Bottom of the lowest band, from local energies, in a hexagonal lattice with space group P6mm

A particle in the infinite continuum has H = −∇² + V, where

V = −0.2 C₁ − 0.05 C₂
C₁ = cos z
C₂ = [cos x + cos y + cos(x − y)] sin z

The coordinates are the phases bᵢ·r of the cell's reciprocal basis, so ∇² = ∂x² + ∂x∂y + ∂y² + 0.5∂z², with energies in units of ħ²b₁²/2m. Reciprocal vectors G = (h, j, l) have integer entries, and |G|² = h² + hj + j² + 0.5l². Bound the least energy E₀, which is measured from V's mean.

Bounds are rounded outwards (lower ones down, upper ones up). Percentages come from the printed numbers.

Term by term V ≥ −(0.2×1 + 0.05×3) = −0.35, and subdividing the cell proves V ≥ v = −0.251. To improve on E₀ ≥ −0.251, write H = (∇ + ∇S)†·(∇ + ∇S) + ε, with S real and periodic. Here ε = V + ∇²S − |∇S|² is the local energy of exp(−S). The first term is nonnegative and annihilates exp(−S), so min ε ≤ E₀ ≤ max ε (Barta).

Build S from C₁ and C₂. Each symmetrized wave C below has −∇²C = tC, so its coefficient in ∇Cᵢ·∇Cⱼ is that in CᵢCⱼ times (tᵢ + tⱼ − t)/2.

wave | t | size at most
C₁ | 0.5 | 1
C₂ | 1.5 | 3
C₃ = cos x + cos y + cos(x − y) | 1 | 3
C₄ = cos 2z | 2 | 1
C₅ = cos(2x − y) + cos(x − 2y) + cos(x + y) | 3 | 3
C₆ = [cos x + cos y + cos(x − y)] cos 2z | 3 | 3
C₇ = [cos x + cos y + cos(x − y)] sin 2z | 3 | 3
C₈ = cos 2x + cos 2y + cos(2x − 2y) | 4 | 3
C₉ = [cos(2x − y) + cos(x − 2y) + cos(x + y)] cos 2z | 5 | 3
C₁₀ = [cos 2x + cos 2y + cos(2x − 2y)] cos 2z | 6 | 3

C₁² = 1/2 + (1/2) C₄, so |∇C₁|² = 1/4 − (1/4) C₄
C₁C₂ = (1/2) C₇, so ∇C₁·∇C₂ = −(1/4) C₇
C₂² = 3/4 + (1/2) C₃ − (3/4) C₄ + (1/2) C₅ − (1/2) C₆ + (1/4) C₈ − (1/2) C₉ − (1/4) C₁₀, so |∇C₂|² = 9/8 + (1/2) C₃ − (3/8) C₄ − (1/8) C₈ + (1/2) C₉ + (3/8) C₁₀

For S = s₁C₁ + s₂C₂, ε has mean −0.25 s₁² − 1.125 s₂², and its terms include C₁ times −0.2 − 0.5 s₁ and C₂ times −0.05 − 1.5 s₂.

The coefficients −0.4 and −1/30 would make ∇²S cancel V. Tuned for a term-by-term estimate, S = −0.4 C₁ − 0.033 C₂ gives
ε = −0.041225125 − 0.0005 C₂ − 0.0005445 C₃ + 0.040408375 C₄ + 0.0066 C₇ + 0.000136125 C₈ − 0.0005445 C₉ − 0.000408375 C₁₀.
The waves add up to at most 0.06661 in size, so E₀ ≥ −0.1079.

Tuned for the true minimum, S = −0.3 C₁ − 0.03 C₂ gives
ε = −0.0235125 − 0.05 C₁ − 0.005 C₂ − 0.00045 C₃ + 0.0228375 C₄ + 0.0045 C₇ + 0.0001125 C₈ − 0.00045 C₉ − 0.0003375 C₁₀.
At (0, 0, π/2), ε ≈ −0.0600, and subdivision proves −0.0630 ≤ ε ≤ 0.053 everywhere.

Since min ε is concave in S, it can be maximized numerically, and then proved by subdivision. The listed waves join S in order of their terms' sizes in the last ε above. The shortfall is measured from the upper end of −0.0387051 ≤ E₀ ≤ −0.0387050, which Ritz's method and a Schur complement give in 843 fully symmetric functions (the ground state is positive, so it has that symmetry).

waves in S | rounded coefficients of C₁, C₂ | E₀ ≥ | relative shortfall | time
C₁ and C₂ | −0.31, −0.030 | −0.0628 | 62% | 66 ms
+ C₄, C₇ | −0.37, −0.033 | −0.0457 | 18% | 0.1 s
+ C₃, C₉, C₁₀ | −0.37, −0.033 | −0.0435 | 12% | 0.6 s
+ C₅, C₆, C₈ | −0.37, −0.033 | −0.0433 | 12% | 0.4 s
+ 10 more from the previous row's ε | −0.38, −0.033 | −0.03906 | 0.92% | 0.7 s
+ 20 more from the previous row's ε | −0.39, −0.033 | −0.038781 | 0.20% | 1.3 s

Second-order perturbation theory gives −0.2²×(1/2)/0.5 − 0.05²×(3/4)/1.5 ≈ −0.04125, which is provably too low, by about 6.6% of |E₀|.

Scale V by λ, and compare the first row's bound and relative shortfall with those of the Schur complement on the 6 functions of least t, which lowers λV among the rest to a floor proved afresh for each λ. Barta's bounds use the unrounded coefficients.

λ | E₀ at most | floor of λV | rounded coefficients in S | Barta | Schur
0.25 | −0.002566851 | −0.0626 | −0.096, −0.0082 | −0.00514 (100%) | −0.002566903 (0.0020%)
1 | −0.0387050 | −0.251 | −0.31, −0.030 | −0.0628 (62%) | −0.038751 (0.12%)
4 | −0.401 | −1.01 | −0.75, −0.097 | −0.485 (21%) | −0.417 (4.0%)
16 | −2.42 | −4.01 | −1.6, −0.27 | −2.73 (13%) | −3.26 (35%)

Barta's bound is the higher only at λ = 16.